Josephson-coupled rotors on a star with five arms

Each site has an angle θᵢ of period 2π, with Lᵢ = −i∂/∂θᵢ and θᵢⱼ = θᵢ − θⱼ. Enclose the lowest eigenvalue E₀ of
  (a) H = L₁² + L₂² + 3L₃² + L₄² + 3L₅² + 3L₆² − 12 cos θ₁₂ − 30 cos θ₁₃ − 12 cos θ₁₄ − 30 cos θ₁₅ − 12 cos θ₁₆
  (b) H = L₁² + L₂² + 3L₃² + L₄² + 3L₅² + 3L₆² − 6 cos θ₁₂ − 30 cos θ₁₃ − 20 cos θ₁₄ − 30 cos θ₁₅ − 30 cos θ₁₆
  (c) H = L₁² + 3L₂² + 3L₃² + 3L₄² + 3L₅² + 3L₆² − 16 cos θ₁₂ − 16 cos θ₁₃ − 16 cos θ₁₄ − 16 cos θ₁₅ − 16 cos θ₁₆
  (d) H = L₁² + 3L₂² + 3L₃² + 3L₄² + 3L₅² + 3L₆² − 6 cos θ₁₂ − 6 cos θ₁₃ − 6 cos θ₁₄ − 6 cos θ₁₅ − 6 cos θ₁₆

Bounds are rounded outwards (lower ones down, upper ones up). Percentages come from the rounded numbers as printed.

(a) For positive ψ, the least value of Hψ/ψ is a lower bound (Barta). Take ln ψ = (1/2) cos θ₁₂ + (3/2) cos θ₁₃ + cos θ₁₄ + (3/2) cos θ₁₅ + (1/2) cos θ₁₆. With aᵢⱼ for its coefficients and sᵢ = Σⱼ aᵢⱼ, Lᵢ²ψ/ψ = Σⱼ aᵢⱼ cos θᵢⱼ − (Σⱼ aᵢⱼ sin θᵢⱼ)², and by Cauchy–Schwarz the square is at most sᵢΣⱼ aᵢⱼ sin²θᵢⱼ. The sites have s = 5, 1/2, 3/2, 1, 3/2, 1/2. For H = Σ CᵢLᵢ² − Σ Jᵢⱼ cos θᵢⱼ, a bond with cosine c then contributes at least −aᵢⱼ(Cᵢsᵢ + Cⱼsⱼ)(1 − c²) − [Jᵢⱼ − aᵢⱼ(Cᵢ + Cⱼ)]c:
  1–2: −(11/4)(1 − c²) − 11c ≥ −11, at c = 1
  1–3, 1–5: −(57/4)(1 − c²) − 24c ≥ −1851/76, at c = 16/19
  1–4: −6(1 − c²) − 10c ≥ −61/6, at c = 5/6
  1–6: −(13/4)(1 − c²) − 10c ≥ −10, at c = 1
Adding the minima, E₀ ≥ −4553/57 ≥ −79.8772.

For an upper bound, take cos⁶(θ₁₂/2) cos⁶(θ₁₃/2) cos⁶(θ₁₄/2) cos⁶(θ₁₅/2) cos⁴(θ₁₆/2). These bonds form a tree, so their angles are independent. A power n has ⟨cos θ⟩ = n/(n + 1), and adds n²/(8n − 4) to ⟨L²⟩ at each end. So ⟨H⟩ = 2·(9/11) + 4·(9/11) + 2·(9/11) + 4·(9/11) + 4·(4/7) − 12·(6/7) − 30·(6/7) − 12·(6/7) − 30·(6/7) − 12·(4/5) ≤ −69.4961.

Hence −79.8772 ≤ E₀ ≤ −69.4961, a gap of 39% of the trial energy's height above the classical minimum (96 − 69.4961 = 26.5039).

(b) Take ln ψ = (1/2) cos θ₁₂ + (3/2) cos θ₁₃ + cos θ₁₄ + (3/2) cos θ₁₅ + (3/2) cos θ₁₆. The sites have s = 6, 1/2, 3/2, 1, 3/2, 3/2. The bonds give
  1–2: −(13/4)(1 − c²) − 5c ≥ −269/52, at c = 10/13
  1–3, 1–5, 1–6: −(63/4)(1 − c²) − 24c ≥ −697/28, at c = 16/21
  1–4: −7(1 − c²) − 18c ≥ −18, at c = 1
Adding the minima, E₀ ≥ −97.8517.

For an upper bound, take cos⁴(θ₁₂/2) cos⁶(θ₁₃/2) cos⁸(θ₁₄/2) cos⁶(θ₁₅/2) cos⁶(θ₁₆/2). So ⟨H⟩ = 2·(4/7) + 4·(9/11) + 2·(16/15) + 4·(9/11) + 4·(9/11) − 6·(4/5) − 30·(6/7) − 20·(8/9) − 30·(6/7) − 30·(6/7) = −8576/99 ≤ −86.6262.

Hence −97.8517 ≤ E₀ ≤ −86.6262, a gap of 38% of the trial energy's height above the classical minimum (116 − 86.6262 = 29.3738).

(c) Take ln ψ = cos θ₁₂ + cos θ₁₃ + cos θ₁₄ + cos θ₁₅ + cos θ₁₆. The sites have s = 5, 1, 1, 1, 1, 1. The bonds give
  1–2, 1–3, 1–4, 1–5, 1–6: −8(1 − c²) − 12c ≥ −25/2, at c = 3/4
Adding the minima, E₀ ≥ −125/2 = −62.5.

For an upper bound, take cos⁴(θ₁₂/2) cos⁴(θ₁₃/2) cos⁴(θ₁₄/2) cos⁴(θ₁₅/2) cos⁴(θ₁₆/2). So ⟨H⟩ = 4·(4/7) + 4·(4/7) + 4·(4/7) + 4·(4/7) + 4·(4/7) − 16·(4/5) − 16·(4/5) − 16·(4/5) − 16·(4/5) − 16·(4/5) = −368/7 ≤ −52.5714.

Hence −62.5 ≤ E₀ ≤ −52.5714, a gap of 36% of the trial energy's height above the classical minimum (80 − 52.5714 = 27.4286).

(d) Take ln ψ = (1/2) cos θ₁₂ + (1/2) cos θ₁₃ + (1/2) cos θ₁₄ + (1/2) cos θ₁₅ + (1/2) cos θ₁₆. The sites have s = 5/2, 1/2, 1/2, 1/2, 1/2, 1/2. The bonds give
  1–2, 1–3, 1–4, 1–5, 1–6: −2(1 − c²) − 4c ≥ −4, at c = 1
Adding the minima, E₀ ≥ −20.

For an upper bound, take cos²(θ₁₂/2) cos²(θ₁₃/2) cos²(θ₁₄/2) cos²(θ₁₅/2) cos²(θ₁₆/2). So ⟨H⟩ = 4·(1/3) + 4·(1/3) + 4·(1/3) + 4·(1/3) + 4·(1/3) − 6·(2/3) − 6·(2/3) − 6·(2/3) − 6·(2/3) − 6·(2/3) = −40/3 ≤ −13.3333.

Hence −20 ≤ E₀ ≤ −13.3333, a gap of 40% of the trial energy's height above the classical minimum (30 − 13.3333 = 16.6667).